A nonomino in the magnetic field B = 2

· ■ ■ ■ ■
· ■ ■ · ·
■ ■ ■ · ·

These unit squares have the origin at the picture's lower left corner. Bound the lowest eigenvalue λ₁ of the continuum (−i∇ − A)², with curl A = B and hard walls.

Bounds, including that on |A|, are rounded outwards (lower ones down, upper ones up). Percentages come from the printed bounds.

The flux is 2×9/2π = 2.86 quanta. Take A = B(0.1x − 0.6y + 0.7, 0.4x − 0.1y − 0.7).

hull corner | A/B | squared
(0, 0) | (0.7, −0.7) | 0.98
(3, 0) | (1, 0.5) | 1.25
(5, 2) | (0, 1.1) | 1.21
(5, 3) | (−0.6, 1) | 1.36
(1, 3) | (−1, −0.6) | 1.36
(0, 1) | (0.1, −0.8) | 0.65

So |A| ≤ 1.17B, and by the triangle inequality no √λₙ moves faster than 1.17 per unit of B. If the bound so carried for level n exceeds Ritz value n − 1, Lehmann–Goerisch restores tight lower bounds below n. Each step thus spends at least one level. At B = 0, where Lehmann–Goerisch starts the chain from Liu's bound on a higher level, 3.4090 ≤ λ₁ ≤ 3.4093. Each row carries one bound to the next field, checks it against the Ritz value below it, and encloses λ₁ there.

at the old B | new B | carried bound | Ritz | λ₁
λ₂₁ ≥ 40.22 | 0.02 | (√40.22 − 0.0234)² ≥ 39.92 | λ₂₀ ≤ 38.96 | 3.409 to 3.410
λ₂₀ ≥ 38.63 | 0.04 | (√38.63 − 0.0234)² ≥ 38.33 | λ₁₉ ≤ 37.83 | 3.409 to 3.410
λ₁₉ ≥ 37.21 | 0.08 | (√37.21 − 0.0468)² ≥ 36.64 | λ₁₈ ≤ 35.87 | 3.409 to 3.410
λ₁₈ ≥ 35.52 | 0.14 | (√35.52 − 0.0702)² ≥ 34.68 | λ₁₇ ≤ 34.24 | 3.410 to 3.412
λ₁₇ ≥ 33.95 | 0.36 | (√33.95 − 0.2574)² ≥ 31.01 | λ₁₆ ≤ 30.65 | 3.420 to 3.422
λ₁₅ ≥ 29.72 | 0.48 | (√29.72 − 0.1404)² ≥ 28.20 | λ₁₄ ≤ 27.93 | 3.430 to 3.431
λ₁₄ ≥ 27.74 | 0.64 | (√27.74 − 0.1872)² ≥ 25.80 | λ₁₃ ≤ 25.47 | 3.446 to 3.448
λ₁₃ ≥ 25.35 | 0.72 | (√25.35 − 0.0936)² ≥ 24.41 | λ₁₂ ≤ 24.05 | 3.456 to 3.458
λ₁₂ ≥ 23.92 | 0.84 | (√23.92 − 0.1404)² ≥ 22.56 | λ₁₁ ≤ 22.33 | 3.474 to 3.475
λ₁₁ ≥ 22.17 | 0.94 | (√22.17 − 0.117)² ≥ 21.08 | λ₁₀ ≤ 20.92 | 3.490 to 3.491
λ₁₀ ≥ 20.86 | 1.16 | (√20.86 − 0.2574)² ≥ 18.57 | λ₉ ≤ 18.35 | 3.532 to 3.533
λ₉ ≥ 18.31 | 1.26 | (√18.31 − 0.117)² ≥ 17.32 | λ₈ ≤ 17.10 | 3.554 to 3.555
λ₈ ≥ 17.07 | 1.5 | (√17.07 − 0.2808)² ≥ 14.82 | λ₇ ≤ 14.76 | 3.615 to 3.616
λ₇ ≥ 14.65 | 1.62 | (√14.65 − 0.1404)² ≥ 13.59 | λ₆ ≤ 13.44 | 3.648 to 3.650
λ₆ ≥ 13.39 | 1.76 | (√13.39 − 0.1638)² ≥ 12.21 | λ₅ ≤ 12.02 | 3.691 to 3.692
λ₅ ≥ 11.99 | 1.92 | (√11.99 − 0.1872)² ≥ 10.72 | λ₄ ≤ 10.63 | 3.744 to 3.745
λ₄ ≥ 10.53 | 2 | (√10.53 − 0.0936)² ≥ 9.931 | λ₃ ≤ 9.614 | 3.77263 to 3.77291

After 17 steps with 991 quintic functions (5.9 s), 3.77263 ≤ λ₁ ≤ 3.77291, a width of 0.077% of the magnetic shift, which is about 3.77291 − 3.4090 = 0.36391. Also 6.207 ≤ λ₂ ≤ 6.209 and 9.587 ≤ λ₃ ≤ 9.614. The Landau bound λ₁ ≥ B reaches 53% of λ₁, and the diamagnetic bound, which is the field-free 3.4090, reaches 90%. Uncertified, the field-free state has the position covariance C ≈ [0.149, 0.029; 0.029, 0.317], so its shift B² det C/tr C ≈ 0.398 in the best linear gauge is 1.09 times the true one.